Band bottom of a hexagonal array of quantum dots with plane group p6mm

A particle in the infinite continuum has H = −∇²/(4π²) + V. The cell is spanned by two unit vectors 120° apart. With centres in fractional coordinates, V = −0.2 in a disc of radius 0.45 centred at (0, 0); and V = 0 elsewhere. Bound its least energy E₀.

Bounds are rounded outwards (lower ones down, upper ones up), and each term in a sum's upper bound is rounded up. Percentage widths come from the printed numbers.

The discs fill f = π×0.45²/(√3/2) ≈ 0.73459 of the cell. So ⟨V⟩ ≈ −0.146918, its variance is σ² ≈ 0.007799, and −0.2 ≤ E₀ ≤ −0.14691. Wave vectors are listed in the reciprocal basis, so exp(2πi G·r) is periodic for integers G = (h, j), and |G|² = (4/3)[h² + hj + j²]. The ground state is periodic, and every wave but the constant has kinetic energy t = |G|² ≥ 4/3. Temple's bound is ⟨V⟩ − σ²/(4/3 − 0.2 − ⟨V⟩) ≥ −0.15301. Capping all those t at 4/3 lowers H to 4/3 + V minus 4/3 times the projector on the constant. So E is a lower bound if 4/3 + V − E is positive, with harmonic mean at least 4/3. At E = −0.15237 that mean is 1/(0.73459/(4/3 − 0.04763) + 0.26541/(4/3 + 0.15237)) ≈ 1.333342.

The Fourier coefficients are V(G) = V f F S, where F = 2J₁(x)/x at x = 2π|G| × radius, and S is the mean of exp(−2πi G·r) over the centres. Let w sum |V(G)|² over a set of equivalent G, so that by Parseval the w total σ². Off the constant, H ≥ t − 0.2, so by the Schur complement any E below 17/15 with Σ w/(t − 0.2 − E) ≤ ⟨V⟩ − E is a lower bound. Try E = −0.14972, with F and w calculated from unrounded values:

G | count | t | x | F | S | w | w/(t − 0.05028) ≤
(1, 0) | 6 | 4/3 | 3.26 | 0.144 | 1 | 0.002686 | 0.002094
(1, 1) | 6 | 4 | 5.65 | −0.116 | 1 | 0.001755 | 0.000445
(2, 0) | 6 | 16/3 | 6.53 | −0.045 | 1 | 0.000257 | 0.000049
(2, 1) | 12 | 28/3 | 8.64 | 0.063 | 1 | 0.001027 | 0.000111
(3, 0) | 6 | 12 | 9.79 | 0.019 | 1 | 4.79×10⁻⁵ | 0.000005
(2, 2) | 6 | 16 | 11.31 | −0.038 | 1 | 0.000187 | 0.000012
(3, 1) | 12 | 52/3 | 11.77 | −0.040 | 1 | 0.0004052 | 0.000024
(4, 0) | 6 | 64/3 | 13.06 | −0.009 | 1 | 1.01×10⁻⁵ | 0.000001

The remaining 0.00142, or 18% of σ², has t ≥ 76/3 and adds at most 0.000057. The total, 0.002798, is under ⟨V⟩ − E ≥ 0.002802, so E₀ ≥ −0.14972, which beats −0.15237.

In real space, cut out a disc of radius 0.5 around each dot, with a free (Neumann) wall, which can only lower the energy. These don't overlap, and H ≥ 0 between them. At E = −0.16334 the radial solution J₀(qr) has q ≈ 1.203, no node, and u′/u ≈ −0.3382 at r = 0.45. The outer solution, with decay rate 2.5394 and no slope at the wall, has the lower value −0.3384 there. Joined, they make a positive u with Hu ≥ Eu, so E₀ ≥ −0.16334, which is no better than −0.14972.

Now keep all waves below t = Λ, and write [g] for a function's matrix in them. Schur's bound subtracts ([V²] − [V]²)/(Λ − 0.2 − E) from [V]. Capping the kinetic energy at Λ replaces [V] by [1/(Λ + V − E)]⁻¹ − Λ + E, since a positive g is at least [1/g]⁻¹. Either way, E is a lower bound if t plus that matrix has no eigenvalue below E.

waves | Λ | Ritz (upper) | Schur | capped | width/(⟨V⟩ − E₀) | time
1 | 4/3 | −0.1469 | −0.1530 | −0.1524 | 210% | 4 ms
7 | 4 | −0.1489 | −0.1502 | −0.1502 | 50% | 4 ms
19 | 28/3 | −0.14937 | −0.14969 | −0.14969 | 12% | 5 ms
73 | 28 | −0.149518 | −0.149561 | −0.149561 | 1.6% | 13 ms
199 | 76 | −0.1495312 | −0.1495407 | −0.1495407 | 0.36% | 69 ms
595 | 676/3 | −0.1495337 | −0.1495356 | −0.1495356 | 0.073% | 0.6 s

So −0.1495356 ≤ E₀ ≤ −0.1495337. From 73 waves on, the width falls about as Λ^−1.5. The Ritz state has kinetic energy 0.0026, and 76% of its weight in the discs, which fill 73%.

Second-order perturbation theory has Σw/t ≈ 0.002015 + 0.000439 + 0.000048 + 0.000110 + 0.000004 + 0.000012 + 0.000023 + 5×10⁻⁷, plus at most 0.000057. Its energy, in [−0.14963, −0.14956], is provably too low.

At other strengths:

V scaled by | ⟨V⟩ | capped, one wave | E₀ from 199 waves
−1 | 0.14692 | 0.14065 | [0.144184, 0.144196]
0.25 | −0.03673 | −0.03709 | [−0.036897, −0.036895]
1 | −0.14692 | −0.15237 | [−0.1495407, −0.1495312]
4 | −0.58767 | −0.65782 | [−0.62656, −0.62643]